⁷¹Br in the p3/2–f5/2–p1/2 shell model with a surface delta force, spin 1/2

⁷¹Br is modelled as seven protons and eight neutrons outside an inert ⁵⁶Ni core, in the finite basis of the orbits 1p3/2, 0f5/2 and 1p1/2 at ε = 0, 0.8 and 1.1 MeV. They interact only through the surface delta force −4πA δ(Ω₁₂), with all radial integrals set to 1 and A = 0.4 MeV for pairs of isospin 0 and 0.25 MeV for isospin 1. Bound E, the lowest of the 3,279 levels with spin I = 1/2.

Bounds are rounded outwards (lower ones down, upper ones up). Gaps come from the printed numbers, and each set of other percentages is rounded to sum to 100%, counting any unlisted rest.

Diagonal elements of the interaction V, in MeV:
p3/2–p3/2, J = 0…3: −0.50, −0.48, −0.10, −0.48
p3/2–f5/2, J = 1…4: −1.44, −0.57, −0.30, −0.57 (T = 0) and 0, −0.09, 0, −0.29 (T = 1)
p3/2–p1/2, J = 1, 2: −0.80, −0.48 (T = 0) and 0, −0.20 (T = 1)
f5/2–f5/2, J = 0…5: −0.75, −0.65, −0.17, −0.37, −0.07, −0.57
f5/2–p1/2, J = 2, 3: −0.32, −0.80 (T = 0) and −0.30, 0 (T = 1)
p1/2–p1/2, J = 0, 1: −0.25, −0.40
Between J = 0 pairs in p3/2, f5/2, p1/2, V ≈ [−0.50, −0.61, −0.35; −0.61, −0.75, −0.43; −0.35, −0.43, −0.25].

Average over all determinants of protons (p3/2)⁴ (f5/2)³, neutrons (p3/2)⁴ (f5/2)⁴. Pair counts times means of the unrounded V, isospin 0 then 1, are 10·(−0.480) + 18·(−0.167) for p3/2–p3/2, 14·(−0.600) + 42·(−0.125) for p3/2–f5/2 and 7·(−0.514) + 14·(−0.150) for f5/2–f5/2. With Σε = 5.6, this centroid, taken without regard to spin, is −21.55.

H is the sum over 105 pairs of V + (ε₁ + ε₂)/14, whose lowest eigenvalues, with their (J, T), are at least −2.318 (1, 0), −1.420 (0, 1), −1.313 (1, 0), −1.290 (2, 0) and −1.255 (3, 0). So E ≥ 105·(−2.318) ≥ −243.39. By Sasaki's bound one pair state holds at most (15 − 1)/2 = 7 pairs, so filling the multiplets gives E ≥ 21·(−2.318) + 21·(−1.420) + 21·(−1.313) + 35·(−1.290) + 7·(−1.255) ≥ −160.01.

Minimizing ⟨H⟩ over two-body density matrices that obey necessary conditions gives a lower bound. Coupled to good angular momentum, the matrix has 63 entries, with ⟨I²⟩ = 3/4 and ⟨T²⟩ ≥ 3/4. D, Q and G require ⟨O†O⟩ ≥ 0 for O = aa, a†a† and a†a, and T1 and T2 require ⟨O†O + OO†⟩ ≥ 0 for a†a†a† and a†a†a, in blocks labelled by the rank and isospin of O. Where a row's optimum clearly violates a block not yet imposed, one is named.
conditions | blocks, largest size | E ≥ | gap | violated eigenvalue | time
D | 10, 5 | −116.21 | 1465% | G(1, 0): −5.0 | 30 ms
DQ | 20, 5 | −53.56 | 429% | G(2, 0): −1.8 | 80 ms
DG | 22, 8 | −33.02 | 90% | Q(2, 0): −0.21 | 0.1 s
DQG | 32, 8 | −32.09 | 74% | T2(3/2, 1/2): −0.25 | 0.1 s
+T1 | 45, 22 | −31.89 | 71% | T2(3/2, 1/2): −0.17 | 0.3 s
+T2 | 60, 66 | −29.58 | 33% | – | 1 s
From above, diagonalization (44,133 states, 13 s) gives −27.60. So −29.58 ≤ E ≤ −27.60 MeV, with the lower bound from the +T2 row, whose own certificate isn't printed. Gaps to that upper bound are shares of 6.05 MeV, the trial state's gain below the centroid.

In the trial state, the DQG certificate's squares make up its gap of 4.49 MeV (G 91%, Q 9%). Of its 12 G blocks, these matter most. Listed, from unrounded values, are the lowest eigenvalue at the DQ optimum, the MeV lost if the block is dropped, its squares' value in the trial state, and the main transitions in its leading square.
block | eigenvalue | loss | value | transitions
(2, 1) | −0.52 | 3.1 | 0.93 | 29% p1/2→p3/2, 24% f5/2→p1/2, 21% f5/2→p3/2
(1, 0) | −1.36 | 2.9 | 0.25 | 40% f5/2→p3/2, 24% p3/2→p3/2, 23% p3/2→f5/2
(1, 1) | −0.78 | 1.6 | 0.77 | 31% f5/2→p3/2, 25% p3/2→f5/2, 25% f5/2→f5/2
(3, 0) | −0.87 | 0.53 | 0.62 | 41% p1/2→f5/2, 21% f5/2→p3/2, 17% p3/2→f5/2
(3, 1) | −0.28 | 0.46 | 0.78 | 39% p1/2→f5/2, 25% f5/2→f5/2, 20% f5/2→p1/2
(2, 0) | −1.78 | 0.31 | 0.38 | 49% p1/2→p3/2, 18% p3/2→p1/2, 12% p3/2→f5/2
(4, 1) | −0.31 | 0.052 | 0.28 | 48% f5/2→p3/2, 32% p3/2→f5/2, 20% f5/2→f5/2
(0, 1) | −0.79 | 0.0083 | 0.03 | 59% f5/2→f5/2, 41% p3/2→p3/2

The orbits' occupations (uncertified), and the number of pairs in the fullest J = 0 isotriplet:
optimum | p3/2 | f5/2 | p1/2 | pairs
DQ | 4.74 | 8.14 | 2.12 | 9.11
DQG | 5.33 | 7.61 | 2.05 | 2.05
+T1 | 5.40 | 7.64 | 1.96 | 2.05
+T2 | 6.38 | 6.96 | 1.65 | 2.45
diagonalization | 6.08 | 6.88 | 2.04 | 2.29

With ⟨H⟩ ≤ −27.6 added, the last rung proves that the lowest state has, on average, 3.93 to 7.79 nucleons in p3/2, 4.69 to 9.46 in f5/2 and 0.22 to 3.60 in p1/2. So p3/2 holds at least 0.21 fewer than the 8 of simple filling.